Consistent marginals for a spin-(½, ½, 1) Heisenberg strip with three sites, ten squares and six hexagons per cell

Each cell n ∈ ℤ has spins aₙ, bₙ and cₙ of lengths ½, ½ and 1 (ħ = 1), and

H = Σₙ [aₙ·bₙ + bₙ·cₙ₊₁ + aₙ·cₙ + aₙ·aₙ₊₁ + cₙ·cₙ₊₁ + bₙ·bₙ₊₁ + cₙ·aₙ₊₂].

Bound the ground-state energy per cell, e, by requiring a cluster's density matrix to look translation invariant.

Gaps and percentages come from the printed, rounded numbers, unless stated otherwise.

On the consecutive sites c₁, a₂, b₂, c₂, a₃, b₃, c₃ (written c₁…c₃), sharing each term equally among its copies gives

K = (1/2) (a₂·b₂ + a₃·b₃ + a₂·c₂ + a₃·c₃ + c₁·c₂ + c₂·c₃) + b₂·c₃ + a₂·a₃ + b₂·b₃ + c₁·a₃,

whose translates add up to H. The lowest sectors of K begin at −3.917 for total spin 0 (13 multiplets), −4.56022 for 1 (30) and −3.578 for 2 (29). So e ≥ −4.5603 (bounds are verified and rounded outwards). Averaged over translations, the true state has the same reduced density matrix (marginal) on c₁…c₂ and c₂…c₃, and minimizing ⟨K⟩ under that condition raises the bound to −4.52221. To see what matters, each row below requires one more operator to have the same mean on all its copies in the cluster. Each was picked for its gain and simplicity, from up to 13 tried at that step. Any last rows that gained almost nothing are left out.

operator | copies' means in the previous optimal density matrix | e ≥ | part of the full gain so far | lost if only this row is dropped (from unrounded values)
aₙ·cₙ | −0.69, −0.53 | −4.54041 | 52% | 34%
bₙ·cₙ | 0.418, 0.468 | −4.5296 | 81% | 30%
{aₙ₊₁·cₙ, cₙ·bₙ₊₁} (anticommutator) | −0.509, −0.445 | −4.5250 | 93% | 12%
cₙ·aₙ₊₁ | 0.491, 0.489 | −4.5247 | 93% | 2%
(cₙ·bₙ₊₁)(aₙ₊₁·cₙ₊₁) | 0.269, 0.281 | −4.5244 | 94% | 1%
(cₙ·cₙ₊₁)² | 2.529, 2.482 | −4.5240 | 95% | 1%

The multipliers of these conditions add terms that cancel between translates. Rounded, they give the certificate

K′ = 0.5 a₂·b₂ + 0.5 a₃·b₃ + b₂·c₃ + 0.3 a₂·c₂ + 0.7 a₃·c₃ + a₂·a₃ + 0.5 c₁·c₂ + 0.5 c₂·c₃ + b₂·b₃ + c₁·a₃ − 0.6 b₂·c₂ + 0.6 b₃·c₃ − 0.2 {a₂·c₁, c₁·b₂} + 0.2 {a₃·c₂, c₂·b₃} + 0.5 c₁·a₂ − 0.5 c₂·a₃ − 0.1 (c₁·b₂)(a₂·c₂) + 0.1 (c₂·b₃)(a₃·c₃).

The multiplier of (cₙ·cₙ₊₁)² rounds to zero. The lowest sectors of K′ begin at −4.436 for total spin 0, −4.52551 for 1 and −3.536 for 2. So e ≥ −4.5256. The last row's −4.5240 uses the multipliers before rounding, and the full −4.52221 uses all the conditions, in separate certificates.

Matrix-product states of bond dimension χ give e ≤ −3.526 (χ = 2), −3.809 (χ = 4), −3.934 (χ = 8), −3.963 (χ = 16) and −3.973 (χ = 32). The best product state found has −3.250, so the correlation energy is about 0.723. The table's three lower bounds impose no condition, equal means for the terms of H, and equal marginals. The gap from the third to −3.973 is given relative to the correlation energy.

best cluster tried of each length | states | no condition | terms of H | marginals | gap | time
b₁…a₃ | 144 | −5.081 | −5.081 | −5.021 | 145% | 0.1 s
c₁…c₃ | 432 | −4.5603 | −4.536 | −4.52221 | 76% | 0.2 s
b₁…c₃ | 864 | −4.360 | −4.345 | −4.321 | 48% | 0.3 s
b₁…a₄ | 1728 | −4.200 | −4.197 | −4.170 | 27% | 0.7 s
b₁…b₄ | 3456 | −4.249 | −4.196 | −4.167 | 27% | 3 s

Hence −4.167 ≤ e ≤ −3.973. The lower bound comes from the marginals on b₁…b₄, by a separate certificate that is not printed. On b₁…b₄, operators outside H close 13% of the gap left at −4.196.

uncertified mean (a selection) | optimum on 7 spins | on 10 | trial state
aₙ·bₙ | −0.270 | −0.331 | −0.309
bₙ·cₙ₊₁ | −0.777 | −0.657 | −0.641
aₙ·cₙ | −0.591 | −0.631 | −0.612
aₙ·aₙ₊₁ | −0.354 | −0.314 | −0.301
cₙ·cₙ₊₁ | −1.414 | −1.259 | −1.198
bₙ·bₙ₊₁ | −0.385 | −0.351 | −0.331
cₙ·aₙ₊₂ | −0.731 | −0.623 | −0.581
bₙ·cₙ | 0.448 | 0.473 | 0.471

The optimum has entropy 1.61 bits on c₁…c₃ but 2.71 on c₁…c₂, a drop that no translation-invariant state can have. On b₁…b₄ the drop is 0.77 bits.